Bosons with three-body repulsion on the square lattice at filling 1/2

Each site of the infinite square lattice holds any number of bosons, n = b†b. A site has 4 neighbours.
H = −Σ_⟨ij⟩ K_ij + Σ u_i, with K_ij = b_i†b_j + h.c. and u = ¼n(n − 1) + n(n − 1)(n − 2).
Bound e, the lowest energy per site at mean density ⟨n⟩ = 1/2.

Bounds and percentage ranges are rounded outwards (lower ends down, upper ends up). Gaps and other percentages come from the printed numbers.

Anderson's bound writes H as a sum of overlapping cluster Hamiltonians h, each at least its lowest level. A chemical potential handles the density: replacing u by v = u + 4n shifts e by 2. Each h conserves N = Σ n, so small N can be diagonalized (levels at or near the minimum are rounded down, to certified floors). For the tail of large N, h is bounded by a sum of one-site floors, since ±K_ij ≤ n_i + n_j.
A bond has h = −K₁₂ + ¼(v₁ + v₂). On |1, 1⟩, |2, 0⟩ (symmetrized) it is [2, −2; −2, 17/8]. For N = 0…2 the lowest levels are 0, −0.0001, 0.062. For whole n the floor is 0.25n³ − 0.6875n² + 0.4375n ≥ 0 on each end, so h ≥ 0 for all N. So e ≥ −2 + 2 × (−0.0001) ≥ −2.001.

For the star of bonds around a site, let h be 0.54u + 1.86n at the centre, plus the mean of 0.46u + 1.82n − 2K over its 4 neighbours. For N = 0…5 the lowest levels are 0, −0.065, −0.1092, −0.1089, −0.052, 0.071, and none is below 0.269 from there to N = 10. For whole n the floor is 0.54n³ − 1.485n² + 0.805n ≥ 0.7n − 1.41 on the centre and 0.115n³ − 0.31625n² + 0.15625n ≥ 0.7n − 1.4325 on each of 4 tips, so h ≥ 0.7N − 7.14, which is at least 0.56 from N = 11 on. The stars add up to H with u replaced by u + 3.68n, so e ≥ −1.84 − 0.1092 ≥ −1.950.

Trial states bound e from above. The best Gutzwiller product of one-site states that was found has probabilities P(0), P(1), … ≈ 0.585, 0.334, 0.076, 0.005, <0.001, … with |⟨b⟩| = 0.70. From its unrounded amplitudes, on-site energy 0.0759 and hopping −1.9668 give e ≤ −1.890. Products of clusters of 2 sites, holding 1/4 of the bonds, give −1.892. Those of 4 sites, holding 1/2 of the bonds, give −1.894.

In the table, a cluster's bonds first have equal weights within a class, each with its share of its ends. Then each u, n and bond gets its own weight. The chemical potential is optimized for every entry. Sectors up to the listed N are certified one by one, on symmetric states, which hold the lowest level by Perron–Frobenius. A double star is a bond and every bond that touches it. 'With all neighbours' adds every adjacent site, and all bonds among them. Gaps from the reweighted bounds to −1.894 are relative to T = 1.97, the size of the hopping energy in the cluster product.
clusters | sites | N ≤ | states in the largest sector | e ≥ (equal) | e ≥ (reweighted) | gap | seconds
bonds | 2 | 24 | 13 | −2.001 | −2.001 | 5.4% | 0.08
4-rings | 4 | 6 | 16 | −1.970 | −1.970 | 3.9% | 0.04
stars | 5 | 10 | 94 | −1.950 | −1.949 | 2.8% | 0.3
two 4-rings on one bond | 6 | 12 | 1596 | −1.947 | −1.947 | 2.7% | 0.9
double stars | 8 | 16 | 8496 | −1.937 | −1.934 | 2.0% | 3
bonds with all neighbours | 8 | 16 | 62997 | −1.935 | −1.934 | 2.0% | 25

Once averaged over the lattice's symmetries, a state has the same ⟨n⟩, ⟨u⟩ and ⟨K⟩ throughout each class, and reweighting exploits that. The optimum of the equally weighted bonds with all neighbours has these uncertified averages:
part | averages | its best share of the class's u or K
α: 2 sites of degree 4 | ⟨n⟩ = 0.50, ⟨u⟩ = 0.052 | 0.63
β: 2 sites of degree 1 | ⟨n⟩ = 0.50, ⟨u⟩ = 0.046 | 0.08
γ: 4 sites of degree 2 | ⟨n⟩ = 0.50, ⟨u⟩ = 0.049 | 0.29
1 bond α–α | ⟨K⟩ = 0.99 | 0.26
2 bonds α–β | ⟨K⟩ = 0.99 | 0.19
4 bonds α–γ | ⟨K⟩ = 0.99 | 0.47
2 bonds γ–γ | ⟨K⟩ = 1.00 | 0.08
After reweighting, ⟨u⟩ = 0.051 on sites and ⟨K⟩ = 0.99 on bonds. Leaving the weights of n, of u or of the bonds unoptimized gives −1.935, −1.935 or −1.935. With all weights free, also making equivalent sites agree on every P(n) up to n = 4 adds nothing visible. At the reweighted optimum (−1.934) the 8-site cluster has N = 4, and P(n) ≈ 0.572, 0.358, 0.068, 0.002, <0.001, … on a site of degree 4, against 0.584, 0.337, 0.075, 0.004, <0.001, … in the cluster product. Thus −1.934 ≤ e ≤ −1.894, and the Gutzwiller bound is too high by 0.20% to 2.3% of T.

With the hopping scaled by s, using reweighted double stars:
s | e ≥ | Gutzwiller e ≤ | its largest |⟨b⟩|
1/4 | −0.456 | −0.434 | 0.69
1/2 | −0.945 | −0.913 | 0.70
3/4 | −1.439 | −1.400 | 0.70
5/4 | −2.431 | −2.383 | 0.70
3/2 | −2.929 | −2.877 | 0.70
2 | −3.925 | −3.868 | 0.70
As e is concave in s, the true hopping energy at s = 1 is at least (−3.925 + 1.894)/1 = −2.031 and at most (−1.894 + 0.456)/0.75 < −1.917.